Proving the ground-state spin of a ligand-bridged chain of three spin-1 ions, with an extra electron as the hopping varies

The cluster has eight orbitals and 11 electrons, with model parameters in eV:
- ions A, B and C: orbitals d₁ and d₂ at ε = −2.4; U = 4, J = 0.8
- ligands L and M: orbital p at ε = 0; no interaction
Each atom has Σ εᵢnᵢ + U Σ nᵢ↑nᵢ↓, plus Kanamori's (U − 5J/2)nᵢnⱼ − 2J Sᵢ·Sⱼ + J(c†ᵢ↑c†ᵢ↓cⱼ↓cⱼ↑ + h.c.) for each pair of its orbitals. The hopping −t Σσ (c†ᵢσ cⱼσ + h.c.) has t = 1.5 for A(d₁)–L(p), B(d₁)–L(p), B(d₁)–M(p) and C(d₁)–M(p).

Let H(λ) be this Hamiltonian with every hopping multiplied by λ. E(S) is the finite model's lowest energy with 11 electrons and total spin S. Which spin is lowest at each point of 0.6 ≤ λ ≤ 2.4?

Lower bounds are rounded down, intervals where the spin is proved are rounded inwards, and those that contain a crossing outwards. Percentages come from the printed intervals.

Values on a grid prove nothing in between, but each E is a minimum of functions linear in λ, and so is concave. It therefore lies above the chord through any two lower bounds, between their points, and below the straight line ⟨H(λ)⟩ of any one trial state, whose slope is that state's hopping energy per unit λ. The lower bounds below come from verified Cholesky factorizations (the numbers of multiplets are 1008 for S = 1/2 and 504 for S = 3/2; 4.6 s in all), and the lines from the lowest state at each point, rounded upwards.

λ | E(1/2) ≥ | line above E(1/2) | E(3/2) ≥ | line above E(3/2) | other spins ≥
0.6 | −6.3568 | −4.8429 − 2.523λ | −6.3330 | −4.897 − 2.3931λ | −6.3290
0.7 | −6.6296 | −4.5788 − 2.9295λ | −6.6007 | −4.4953 − 3.0075λ | −6.5622
0.8 | −6.9422 | −4.2865 − 3.3194λ | −6.9260 | −4.1293 − 3.4956λ | −6.8169
0.86 | −7.1481 | −4.101 − 3.5429λ | −7.1442 | −3.8973 − 3.7753λ | −6.9787
0.9 | −7.2927 | −3.9744 − 3.6868λ | −7.2987 | −3.7413 − 3.9525λ | −7.0900
1 | −7.6786 | −3.6519 − 4.0266λ | −7.7146 | −3.3597 − 4.3548λ | −7.3788
1.2 | −8.5445 | −3.0129 − 4.6095λ | −8.6512 | −2.6863 − 4.9706λ | −7.9948
1.5 | −10.1224 | −0.3155 − 6.5378λ | −10.2352 | −1.934 − 5.534λ | −8.9908
1.65 | −11.1204 | 0.0379 − 6.7625λ | −11.0796 | −1.6466 − 5.7169λ | −9.5125
2.4 | −16.4846 | 1.38 − 7.4435λ | −15.5804 | −0.6938 − 6.2027λ | −12.2666

The lines above E(1/2) from λ = 1.65 and 2.4 meet at λ ≈ 1.97078, at a height of −13.2895. The nearest rival chord, under E(3/2), is at −13.0046 there and clears both ends too, so S = 1/2 on that whole interval. Between λ = 1.65 and 1.5, the chord under E(3/2) minus the line 0.0379 − 6.7625λ above E(1/2) goes from 0.040625 to −0.12935, which gives S = 1/2 from 1.65 down to 1.615. Between λ = 0.9 and 0.86, the chord under E(1/2) minus the line −3.7413 − 3.9525λ above E(3/2) goes from 0.00585 to −0.00765, which gives S = 3/2 from 0.9 down to 0.883. The points were chosen one at a time, each near the middle of a long stretch that was still open. Using every interval's chords and the lines from its two ends, they decide this much:

point added | proved | share of the range left open
0.6 and 2.4 | S = 1/2 on (0.6, 0.609) and (2.008, 2.4) | 78%
1 | S = 1/2 on (0.6, 0.625) and (1.905, 2.4); S = 3/2 on (0.966, 1.018) | 68%
1.5 | S = 1/2 on (0.6, 0.625) and (1.689, 2.4); S = 3/2 on (0.966, 1.067) and (1.326, 1.573) | 40%
0.8 | S = 1/2 on (0.6, 0.653), (0.755, 0.825) and (1.689, 2.4); S = 3/2 on (0.947, 1.067) and (1.326, 1.573) | 33%
1.2 | S = 1/2 on (0.6, 0.653), (0.755, 0.825) and (1.689, 2.4); S = 3/2 on (0.947, 1.573) | 19%
0.9 | S = 1/2 on (0.6, 0.653), (0.755, 0.839) and (1.689, 2.4); S = 3/2 on (0.887, 1.573) | 15%
1.65 | S = 1/2 on (0.6, 0.653), (0.755, 0.839) and (1.615, 2.4); S = 3/2 on (0.887, 1.606) | 8.8%
0.7 | S = 1/2 on (0.6, 0.839) and (1.615, 2.4); S = 3/2 on (0.887, 1.606) | 3.2%
0.86 | S = 1/2 on (0.6, 0.871) and (1.615, 2.4); S = 3/2 on (0.883, 1.606) | 1.2%

The doublet and the quartet cross somewhere in 0.871 ≤ λ ≤ 0.883. At λ = 0.86 their lines' slopes are −3.5429 and −3.7753, so raising λ favours the quartet. The quartet and the doublet cross somewhere in 1.606 ≤ λ ≤ 1.615. At λ = 1.65 their lines' slopes are −5.7169 and −6.7625, so raising λ favours the doublet.